Certified bond orders and charges of the pentadienyl cation in the Hubbard model

The neutral parent is C₅H₇, with the SMILES [CH2]C=CC=C. Its five carbons, numbered in that order, have one π orbital each, and the four bonds are 1–2–3–4–5. The Hamiltonian is H = −t Σ hᵢⱼ + U Σ nᵢ↑nᵢ↓, where hᵢⱼ = Σσ (c†ᵢσ cⱼσ + h.c.) hops along a bond. Here t = 1 and U = 1.5, so energies are in units of t.

Consider the lowest state of this finite lattice model with four π electrons and total spin S = Sᶻ = 0, or the equal mixture if there are several. We bound its expectation values of nine local operators X, such as h₁₂, n₂, n₁↑n₁↓ and S₁·S₂. A bond's order is ⟨hᵢⱼ⟩/2.

Bounds are rounded outwards (lower ones down, upper ones up). Ratios and percentages come from the printed numbers.

The Hückel levels are ±1.732, ±1 and 0, so four free electrons close a shell below a gap of 1.000. Atom by atom, the frontier orbitals are (0.50, 0.50, 0, −0.50, −0.50) at −1 and (0.58, 0, −0.58, 0, 0.58) at 0. A numerical eigenvector of spin 0 over 100 determinants shows that the lowest singlet has ⟨H⟩ ≤ −4.4274, against −4.2305 for the best determinant found, a correlation energy of 0.1969. So that singlet's ⟨X⟩ lies between the least and greatest values over all moments that obey its ceiling on ⟨H⟩, make ⟨A†B⟩ a positive semidefinite matrix, and have ⟨A†Z⟩ = 0 for Z = Σnᵢ − 4 and the total Sᶻ and S⁺. They are also invariant under spin rotations and the symmetry (1↔5, 2↔4). A and B run over 1, cᵢσ, nᵢ, nᵢ↑nᵢ↓, cᵢ↑cᵢ↓ and the spins Sᵢ and the families below, together with adjoints, spin-rotated images and i ↔ j.

level | added | moments | ⟨H⟩ ≥ | room under the ceiling | room/correlation energy | seconds for all X
1 | nᵢ↓cᵢ↑ on the 5 atoms | 62 | −4.5236 | 0.0962 | 49% | 0.8
2 | Sᶻᵢcⱼ↑ + S⁻ᵢcⱼ↓ on the 4 bonds; Sᶻᵢcₖ↑ + S⁻ᵢcₖ↓ on the 3 pairs i, k two bonds apart | 134 | −4.4443 | 0.0169 | 8.6% | 1.6
3 | c†ⱼ↓cᵢ↑cᵢ↓ on the 4 bonds; c†c and cc on all 10 pairs (the D, Q and G conditions); nᵢcⱼ↑ on the 4 bonds | 294 | −4.4285 | 0.0011 | 0.56% | 5.0
4 | stationarity conditions, ⟨[H, A†B]⟩ = 0, true of any eigenstate, for A and B of the form cᵢ↑ or nᵢ↓cᵢ↑ | 294 | −4.4284 | 0.0010 | 0.51% | 4.5

Each end of each interval on ⟨X⟩ has its own verified certificate.

X | free electrons | level 1 | level 2 | level 3 | level 4 | symmetry-averaged trial state
h₁₂ | 1.577 | [1.24, 1.66] | [1.411, 1.579] | [1.4887, 1.5303] | [1.5078, 1.5136] | 1.5112
h₂₃ | 1.155 | [0.92, 1.28] | [1.051, 1.199] | [1.1043, 1.1421] | [1.1208, 1.1245] | 1.1230
h₁₂ − h₂₃ | 0.422 | [0.00, 0.71] | [0.22, 0.52] | [0.3491, 0.4235] | [0.3837, 0.3924] | 0.3882
n₂ | 1.000 | [0.70, 1.04] | [0.844, 0.975] | [0.8981, 0.9310] | [0.9136, 0.9158] | 0.9149
n₃ | 0.667 | [0.49, 1.01] | [0.60, 0.81] | [0.6710, 0.7220] | [0.6936, 0.6984] | 0.6958
n₁↑n₁↓ | 0.111 | [0.010, 0.124] | [0.048, 0.100] | [0.0687, 0.0819] | [0.0748, 0.0760] | 0.0754
n₂↑n₂↓ | 0.250 | [0.055, 0.229] | [0.124, 0.192] | [0.1530, 0.1702] | [0.1610, 0.1626] | 0.1621
S₁·S₂ | −0.233 | [−0.49, 0.54] | [−0.337, −0.254] | [−0.3084, −0.2881] | [−0.3000, −0.2968] | −0.2985
S₂·S₃ | −0.125 | [−0.55, 0.30] | [−0.181, −0.111] | [−0.1535, −0.1369] | [−0.1477, −0.1418] | −0.1447

Level 2 proves that bond 1–2 has a higher order than 2–3, that the interaction lowers ⟨n₁↑n₁↓⟩, that the interaction lowers ⟨S₁·S₂⟩, that atom 2 has a positive π charge and that atom 3 has a positive π charge. Subtracting level 4's intervals of h₁₂ and h₂₃ would give [0.3833, 0.3928], 1.09 times as wide as bounding the difference itself. Stationarity narrows the intervals by 64% for S₂·S₃ up to 93% for n₂.

A worse trial state raises the ceiling. At level 3 the interval for h₂₃ then grows like this:

ceiling raised by | room | interval | width/√room
0 | 0.0011 | [1.1043, 1.1421] | 1.1
0.001 | 0.0021 | [1.0968, 1.1493] | 1.1
0.003 | 0.0041 | [1.0859, 1.1594] | 1.1
0.02 | 0.0211 | [1.0360, 1.2027] | 1.1

From the first row to the third, the width goes as the room to the power 0.51, near the ½ expected if the least energy at fixed ⟨X⟩ is quadratic in ⟨X⟩.